Spin conditions in density-matrix bounds: thiirane (C₂H₄S) with C–S at 2 Å, (6e, 6o)

The model geometry is C2v, with these bond lengths in Å: C1–C2 1.48; each C–S 1.81; C1–H1, C1–H2, C2–H3, C2–H4 1.09. Angle: H1–C1–C2 118°. Dihedral: S–C1–C2–H3 −107°. From there C1–S and C2–S are set to 2 Å, with the other exactly given coordinates fixed. H is the Coulomb Hamiltonian of 6 electrons in the 6 natural orbitals of a CASSCF/cc-pVDZ solution, averaged equally over ³A₁ and ¹A₁, with 13 inner orbitals (6 a₁, 1 a₂, 3 b₁, 3 b₂) kept full. This finite model is defined by its integrals in double precision, and its lower bounds say nothing about the continuum.

Orbitals (C2v labels; main atomic weights):
1 (a₁): σ(C1–C2); C 2p 74%, C 2s 18%
2 (a₁): σ(C–S); C 2p 54%, S 3p 43%
3 (b₂): mixed; S 3p 66%, C 2p 30%
4 (b₂): σ*(C–S); C 2p 56%, S 3p 33%
5 (a₁): σ*(C–S); S 3p 50%, C 2p 36%
6 (b₂): σ*(C1–C2); C 2p 65%, C 2s 33%

The determinant Φ with occupations |221100⟩ and unpaired spins up lies at −475.3726 hartree. E is H's lowest triplet eigenvalue, in millihartree (mEh) from there, and −E will be called the correlation energy. How much does each way of imposing the spin tighten the lower bound, and can the bounds order the triplet and the singlet of this H?

Energy bounds are rounded outwards (lower ones down, upper ones up), unless marked ≈. The gaps and percentages that follow come from the printed numbers.

⟨H⟩ is linear in the one- and two-electron density matrices (the moments), so its minimum under conditions that every state obeys is a lower bound, here certified in interval arithmetic. The minimizing moments are called the optimum. With annihilators a, occupations n = a†a and their total N, ⟨B†B⟩ ≥ 0 for any linear combination B of monomials aa (D), a†a† (Q) or a†a (G). For aaa (T1) or a†aa (T2), the three-electron terms cancel in ⟨B†B + BB†⟩ ≥ 0. T2′ is ⟨B†B + CC†⟩ ≥ 0, where C is of type a†aa and B adds single annihilators to it.

Full CI (90 ³A₁ functions) gives a state Ψ with the leading weights |221100⟩ 0.891, |212010⟩ 0.064, |201120⟩ 0.014, |211110⟩ 0.012, |210210⟩ 0.0050, |021102⟩ 0.0048 and occupations 1.981, 1.885, 1.060, 0.939, 0.116, 0.020. Ψ proves E ≤ −60.089 and is numerically exact, so a lower bound's gap to that is its own slack. The lowest singlet (¹A₁, led by |222000⟩ 0.930, |211110⟩ 0.022) is at most −251.827, the lowest quintet (⁵A₁, led by |211110⟩ 0.974, |121110⟩ 0.015) is at most 181.6 and the lowest septet (⁷B₂, led by |111111⟩ 1.00) is at most 927.9.

With only ⟨X(N − 6)⟩ = 0, for X = 1 or a†a, every spin is admitted, so the singlet caps the bound at −251.827. ⟨X(S_z − 1)⟩ = 0 admits every S ≥ 1. ⟨S²⟩ = 2 on spin-averaged moments admits mixtures, such as 2/3 singlet and 1/3 quintet (2/3×0 + 1/3×6 = 2). Those trial states give 2/3×(−251.827) + 1/3×181.6 ≈ −107.4, which is below E and caps that bound. One can also fix ⟨S²⟩ together with any S_z of the triplet. In the top component, S_z = 1, which is Ψ's and has 4 ↑ and 2 ↓ electrons, ⟨S₋S₊⟩ = 2 − 1×2 = 0, so ⟨XS₊⟩ = 0 as well.

Lower bounds on E, with gaps over the correlation energy:
imposed | moments | DQG | DQG+T1 | DQG+T1+T2′ | seconds | ⟨S²⟩ at DQG
no spin | 201 | −258.4 (330%) | −253.8 (322%) | −252.2 (320%) | 0.04/0.08/0.4 | 0.01
S², averaged | 201 | −126.3 (110%) | −111.9 (86%) | −109.7 (83%) | 0.04/0.08/0.4 | 2.00
S_z = 1 alone | 498 | −63.41 (5.5%) | −60.724 (1.1%) | −60.175 (0.14%) | 0.1/0.3/1.8 | 2.00
S², S_z = 0 | 498 | −126.3 (110%) | −111.8 (86%) | −109.6 (82%) | 0.2/0.2/1.6 | 2.00
S², S_z = 1, S₊ | 498 | −63.39 (5.5%) | −60.718 (1.0%) | −60.171 (0.14%) | 0.2/0.3/2.0 | 2.00

The top component closes 95% of the averaged DQG gap. In a true triplet, the projection theorem gives that component's n↑, n↓ = n/2 ± 1/2 ⟨s·S⟩ for an orbital with occupation n and spin s. At the DQG optima (uncertified):
orbital | n↑, n↓ in Ψ | top component | averaged n | averaged ⟨s·S⟩ | implied n↑, n↓
1 | 0.991, 0.990 | 0.990, 0.987 | 1.955 | 0.032 | 0.994, 0.962
2 | 0.984, 0.901 | 0.983, 0.893 | 1.653 | 0.447 | 1.050, 0.603
3 | 0.994, 0.066 | 0.993, 0.074 | 1.620 | 0.517 | 1.069, 0.552
4 | 0.925, 0.013 | 0.919, 0.014 | 0.377 | 0.492 | 0.435, −0.058
5 | 0.095, 0.021 | 0.102, 0.021 | 0.357 | 0.484 | 0.421, −0.064
6 | 0.010, 0.010 | 0.012, 0.011 | 0.037 | 0.028 | 0.033, 0.005
No triplet has n₂↑ = 1.050, n₃↑ = 1.069, n₄↓ = −0.058 or n₅↓ = −0.064.

Even in the top component, the DQG optimum violates T1, for example on orbitals 1 [σ(C1–C2)], 2 [σ(C–S)] and 6 [σ*(C1–C2)]. Take B₁ = a₆↑a₂↓a₂↑ and B₂ = a₆↑a₁↓a₁↑ (braces are anticommutators).
rounded mean of | Ψ | DQG
{B₁†, B₁} = n₂↑n₂↓n₆↑ + (1−n₂↑)(1−n₂↓)(1−n₆↑) = 1 − n₂↑ − n₂↓ − n₆↑ + n₂↑n₂↓ + n₂↑n₆↑ + n₂↓n₆↑ | 0.0202 | 0.0179
{B₂†, B₂} = n₁↑n₁↓n₆↑ + (1−n₁↑)(1−n₁↓)(1−n₆↑) | 0.0008 | 0.0002
{B₁†, B₂} = [n₆↑ + (1−n₆↑)]a†₂↑a†₂↓a₁↓a₁↑ = a†₂↑a†₂↓a₁↓a₁↑ | 0.0024 | 0.0054
In the last column the cross term's size exceeds the Cauchy–Schwarz limit √(0.0179×0.0002) = 0.0019. For B = B₁ − 3B₂, ⟨B†B + BB†⟩ = 0.0179 + 9×0.0002 − 6×0.0054 = −0.0127, against 0.0130 in Ψ. Alone, this 2×2 block gives E ≥ −63.30, closing 2.7% of the gap.

There too, the DQG optimum violates T2, for example on orbitals 1 [σ(C1–C2)], 2 [σ(C–S)] and 6 [σ*(C1–C2)]. Take B₁ = a†₁↓a₂↓a₁↑ and B₂ = a†₆↓a₆↑a₂↓.
rounded mean of | Ψ | DQG
{B₁†, B₁} = n₁↑(1−n₁↓)n₂↓ + (1−n₁↑)n₁↓(1−n₂↓) = n₁↓ − n₁↑n₁↓ + n₁↑n₂↓ − n₁↓n₂↓ | 0.0060 | 0.0060
{B₂†, B₂} = n₂↓n₆↑(1−n₆↓) + (1−n₂↓)(1−n₆↑)n₆↓ | 0.0021 | 0.0001
{B₁†, B₂} = −[n₂↓ + (1−n₂↓)]a†₁↑a†₆↓a₆↑a₁↓ = −a†₁↑a†₆↓a₆↑a₁↓ | 0.0020 | 0.0023
In the last column the cross term's size exceeds the Cauchy–Schwarz limit √(0.0060×0.0001) = 0.0008. For B = B₁ − 2B₂, ⟨B†B + BB†⟩ = 0.0060 + 4×0.0001 − 4×0.0023 = −0.0028, against 0.0064 in Ψ. Alone, this 2×2 block gains next to nothing.

With averaged moments, the DQG optimum violates T1, for example on orbitals 1 [σ(C1–C2)], 2 [σ(C–S)] and 6 [σ*(C1–C2)]. Take B₁ = a₆↓a₂↑a₁↑ and B₂ = a₆↑a₂↓a₁↑.
rounded mean of | averaged Ψ | DQG
{B₁†, B₁} = n₁↑n₂↑n₆↓ + (1−n₁↑)(1−n₂↑)(1−n₆↓) = 1 − n₁↑ − n₂↑ − n₆↓ + n₁↑n₂↑ + n₁↑n₆↓ + n₂↑n₆↓ | 0.002 | 0.001
{B₂†, B₂} = n₁↑n₂↓n₆↑ + (1−n₁↑)(1−n₂↓)(1−n₆↑) | 0.001 | −0.002
{B₁†, B₂} = [n₁↑ + (1−n₁↑)]a†₂↑a†₆↓a₆↑a₂↓ = a†₂↑a†₆↓a₆↑a₂↓ | 0.000 | 0.005
The last column's −0.002 for B₂ is already impossible, and the cross term makes it worse. For B = B₁ − B₂, ⟨B†B + BB†⟩ = 0.001 − 0.002 − 2×0.005 = −0.011, against 0.003 in the averaged Ψ.

The singlet is bounded with averaged moments and ⟨S²⟩ = 0. With the top component's bounds and the two trial energies, that encloses its height above the triplet.
conditions | singlet ≥ | at least | at most
DQG | −258.06 | −258.06 − (−60.089) = −197.971 | −251.827 − (−63.39) = −188.437
DQG+T1 | −253.696 | −253.696 − (−60.089) = −193.607 | −251.827 − (−60.718) = −191.109
DQG+T1+T2′ | −252.171 | −252.171 − (−60.089) = −192.082 | −251.827 − (−60.171) = −191.656
DQG proves that the singlet is the lower of the two in these orbitals, and the last rung pins the splitting to a width of 0.426, or 0.22% of the trial energies' difference.